35 spin-polarized electrons in a three-dimensional parabolic dot

N = 35 spin-polarized electrons have H = Σ½(pᵢ² + rᵢ²) + ΣV(rᵢⱼ) on ℝ³, in oscillator units, with V = 4/r for each of 595 pair distances r. This is Hooke's atom with ω = 1/16 in atomic units. E is the ground-state energy.

Bounds are rounded outwards (lower ones down, upper ones up), and the constants in the tangent and Onsager bounds in the safe direction. Gaps come from the printed numbers.

Filling shells gives 1 × 1.5 + 3 × 2.5 + 6 × 3.5 + 10 × 4.5 + 15 × 5.5 = 157.5 for V = 0, of which 156 is internal. Keeping fractions x of the internal kinetic energy and y of the trap leaves 156√(xy).

Tangent: convexity in r² gives 1/r ≥ 3/(2 × 5.4) − r²/(2 × 5.4³). Over 595 pairs that uses 35 × 4/5.4³ ≤ 0.88910 of the trap, so E ≥ 1.5 + 156√0.11090 + 3570/5.4, at least 714.56.

Pairs: give them 0.4 of the kinetic energy and 0.94 of the trap, as 0.8p²/35 + 0.94r²/70 + 4/r each. Its levels are certified to be at least 1.1640 in odd states. So E ≥ 1.5 + 156√(0.6 × 0.06) + 595 × 1.1640 ≥ 723.67. Giving them everything, as Hall and Post do, yields 721.27.

Onsager: centre a countercharge 35 on the centre of mass, ρ = 0, filling a ball of radius 5.35. Its potential is at least 52.5(1 − ρ²/85.8675)/5.35, and its self-energy is 735/5.35. Spreading each electron in a ball of radius 5.35/∛35 costs at most 0.9∛35/5.35. As field energy is positive, ΣV + 0.914254 × ½Σρᵢ² ≥ 4 × (206.0747 − 19.2596) up to rounding, so E ≥ 1.5 + 156√0.085746 + 747.2604, at least 794.44.

From above, take the closed-shell determinant at internal frequency Ω. By relative quanta q, with 1/r in units of √(Ω/2π):
q | pairs | ⟨1/r⟩ | product
1 | 3045/16 | 4/3 | 253.750
3 | 455/2 | 1 | 227.500
5 | 2205/16 | 5/6 | 114.844
7 | 315/8 | 35/48 | 28.711
The sum is 624.805, so the energy is 1.5 + 78(Ω + 1/Ω) + 997.045√Ω, and Ω = 0.28 gives E ≤ 829.50.

Relative to the shift 829.50 − 157.5, the gaps are 17% for the tangent, 16% for pairs and 5.2% for Onsager, so 794.44 ≤ E ≤ 829.50.

For other N:
N | free | tangent point | tangent bound | radius | Onsager | Ω | upper
17 | 61.5 | 4.35 | 214.10 | 4.3 | 229.68 | 0.35 | 244.57
34 | 152 | 5.35 | 680.99 | 5.3 | 756.15 | 0.28 | 790.13
36 | 164 | 5.45 | 749.08 | 5.4 | 833.77 | 0.27 | 870.27
70 | 399 | 6.7 | 2268.62 | 6.65 | 2584.93 | 0.22 | 2667.12